A wire network of eight cells at flux 3/10 per square

· 1 1 · ·
· 2 · · ·
3 3 4 4 5
6 7 · · ·
· 8 · · ·

Equal digits mark the unit squares of one cell, and thin wires follow the cells' outlines. With f = 3/10 flux quanta per square, bound the lowest eigenvalue λ of (−i d/ds − a)², where a is the vector potential along a wire and junctions are Kirchhoff. In a superconductor, λ sets the Little–Parks shift of Tc.

Bounds are rounded outwards (lower ones down, upper ones up). Percentages come from the printed bounds.

From the picture's lower left corner, the junctions are at A(1, 4), B(2, 4), C(1, 3), D(2, 3), E(4, 3), F(0, 2), G(1, 2), H(2, 2), I(4, 2), J(1, 1), K(2, 1). A ring of length P whose flux is δ from an integer costs at least (2πδ/P)². Share out each wire's kinetic energy among rings:

cells enclosed | wires | P | flux | level | share | share×level ≥
1 | AB AB′ | 6 | 3/5 | 4π²/225 | 3/5 | 0.1052
2 | AB AC BD CD | 4 | 3/10 | 9π²/400 | 2/5 | 0.0888
3 | CD CF DH FG GH | 6 | 3/5 | 4π²/225 | 1/2 | 0.0877
4 | DE DH EI HI | 6 | 3/5 | 4π²/225 | 1/2 | 0.0877
5 | EI EI′ | 4 | 3/10 | 9π²/400 | 2/5 | 0.0888
6 | FG FJ GJ | 4 | 3/10 | 9π²/400 | 2/5 | 0.0888
7 | GH GJ HK JK | 4 | 3/10 | 9π²/400 | 2/5 | 0.0888
8 | JK JK′ | 4 | 3/10 | 9π²/400 | 1/2 | 0.1110
1, 2, 3, 4, 5 | AB′ AC BD CF DE EI′ FG GH HI | 18 | 12/5 | 4π²/2025 | 1/10 | 0.0019
1, 2, 3, 4, 6, 7 | AB′ AC BD CF DE EI FJ HI HK JK | 18 | 27/10 | π²/900 | 1/10 | 0.0010
3, 4, 5, 6, 7, 8 | CD CF DE EI′ FJ HI HK JK′ | 16 | 12/5 | π²/400 | 1/10 | 0.0024
1, 2, 3, 4, 5, 6, 7, 8 | AB′ AC BD CF DE EI′ FJ HI HK JK′ | 22 | 33/10 | 9π²/12100 | 1/5 | 0.0014

No wire's shares may exceed 1 in all, and each wire collects share×level from every ring through it. The phase θ is for later.

wire | cells beside it | ℓ | θ = 2πf∫x dy | share used | cost per probability
AB | 1, 2 | 1 | 0 | 1 | 0.1052 + 0.0888 = 0.1940
AB′ | 1 | 5 | −6π/5 | 1 | 0.1052 + 0.0019 + 0.0010 + 0.0014 = 0.1095
AC | 2 | 1 | −3π/5 | 4/5 | 0.0888 + 0.0019 + 0.0010 + 0.0014 = 0.0931
BD | 2 | 1 | −6π/5 | 4/5 | 0.0888 + 0.0019 + 0.0010 + 0.0014 = 0.0931
CD | 2, 3 | 1 | 0 | 1 | 0.0888 + 0.0877 + 0.0024 = 0.1789
CF | 3 | 2 | 0 | 1 | 0.0877 + 0.0019 + 0.0010 + 0.0024 + 0.0014 = 0.0944
DE | 4 | 2 | 0 | 1 | 0.0877 + 0.0019 + 0.0010 + 0.0024 + 0.0014 = 0.0944
DH | 3, 4 | 1 | −6π/5 | 1 | 0.0877 + 0.0877 = 0.1754
EI | 4, 5 | 1 | −12π/5 | 1 | 0.0877 + 0.0888 + 0.0010 = 0.1775
EI′ | 5 | 3 | −3π | 4/5 | 0.0888 + 0.0019 + 0.0024 + 0.0014 = 0.0945
FG | 3, 6 | 1 | 0 | 1 | 0.0877 + 0.0888 + 0.0019 = 0.1784
FJ | 6 | 2 | 0 | 4/5 | 0.0888 + 0.0010 + 0.0024 + 0.0014 = 0.0936
GH | 3, 7 | 1 | 0 | 1 | 0.0877 + 0.0888 + 0.0019 = 0.1784
GJ | 6, 7 | 1 | −3π/5 | 4/5 | 0.0888 + 0.0888 = 0.1776
HI | 4 | 2 | 0 | 1 | 0.0877 + 0.0019 + 0.0010 + 0.0024 + 0.0014 = 0.0944
HK | 7 | 1 | −6π/5 | 4/5 | 0.0888 + 0.0010 + 0.0024 + 0.0014 = 0.0936
JK | 7, 8 | 1 | 0 | 1 | 0.0888 + 0.1110 + 0.0010 = 0.2008
JK′ | 8 | 3 | 3π/5 | 4/5 | 0.1110 + 0.0024 + 0.0014 = 0.1148

The cheapest wire bounds the whole, so λ ≥ 0.0931, set by AC and BD. From above, London's trial state has constant modulus. If its phase winds (1, 0, 1, 1, 0, 0, 0, 0) times around the cells, its loop currents 2πj obey Kirchhoff's equations, with lengths as resistances and winding − flux as the source:

6j₁ − j₂ = 1 − 3/5
−j₁ + 4j₂ − j₃ = −3/10
−j₂ + 6j₃ − j₄ − j₆ − j₇ = 1 − 3/5
−j₃ + 6j₄ − j₅ = 1 − 3/5
−j₄ + 4j₅ = −3/10
−j₃ + 4j₆ − j₇ = −3/10
−j₃ − j₆ + 4j₇ − j₈ = −3/10
−j₇ + 4j₈ = −3/10

Thus j ≈ (0.057950, −0.052300, 0.032850, 0.062235, −0.059441, −0.095997, −0.116839, −0.104210), and Σj×(right side) ≈ 0.1899. Times 4π², over the total length 30, this gives λ ≤ 0.2499. The windings (1, 0, 1, 0, 0, 0, 0, 0) give the next-lowest value, 0.3231.

Solving on each wire gives an exact count. The levels below k² number Σ⌊kℓ/π⌋ plus the negative pivots of the Hermitian matrix with diagonal Σ cot kℓ and off-diagonals −Σexp(iθ)/sin kℓ.

Here every kℓ is below π, so only the pivots count.

k | pivots, A to K | count
0.4481 | 3.37, 2.72, 3.00, 2.77, 2.52, 2.57, 4.17, 3.28, 0.683, 2.23, 0.023 | 0
0.4482 | 3.37, 2.72, 3.00, 2.77, 2.52, 2.57, 4.17, 3.27, 0.679, 2.22, −0.014 | 1

The count gives 0.200793 ≤ λ ≤ 0.200884. The rings reach 46% of that upper bound, and London's exceeds it by 24%.

The three methods at this and other fields:

flux f | rings' bound, best shares | λ | London's bound | windings
1/12 | 0.0326 | 0.0532 to 0.0533 | 0.0545 | (0, 0, 0, 0, 0, 0, 0, 0)
1/6 | 0.0819 | 0.148 to 0.149 | 0.171 | (0, 0, 1, 0, 0, 0, 0, 0)
1/4 | 0.110 | 0.224 to 0.225 | 0.254 | (1, 0, 1, 1, 0, 0, 0, 0)
3/10 | 0.0991 | 0.200793 to 0.200884 | 0.250 | (1, 0, 1, 1, 0, 0, 0, 0)
1/3 | 0.0751 | 0.181 to 0.182 | 0.270 | (1, 0, 1, 1, 0, 0, 0, 0)
5/12 | 0.0446 | 0.151 to 0.152 | 0.287 | (1, 0, 1, 1, 0, 0, 1, 0)
1/2 | 0.0909 | 0.148 to 0.149 | 0.362 | (1, 0, 1, 1, 1, 1, 0, 1)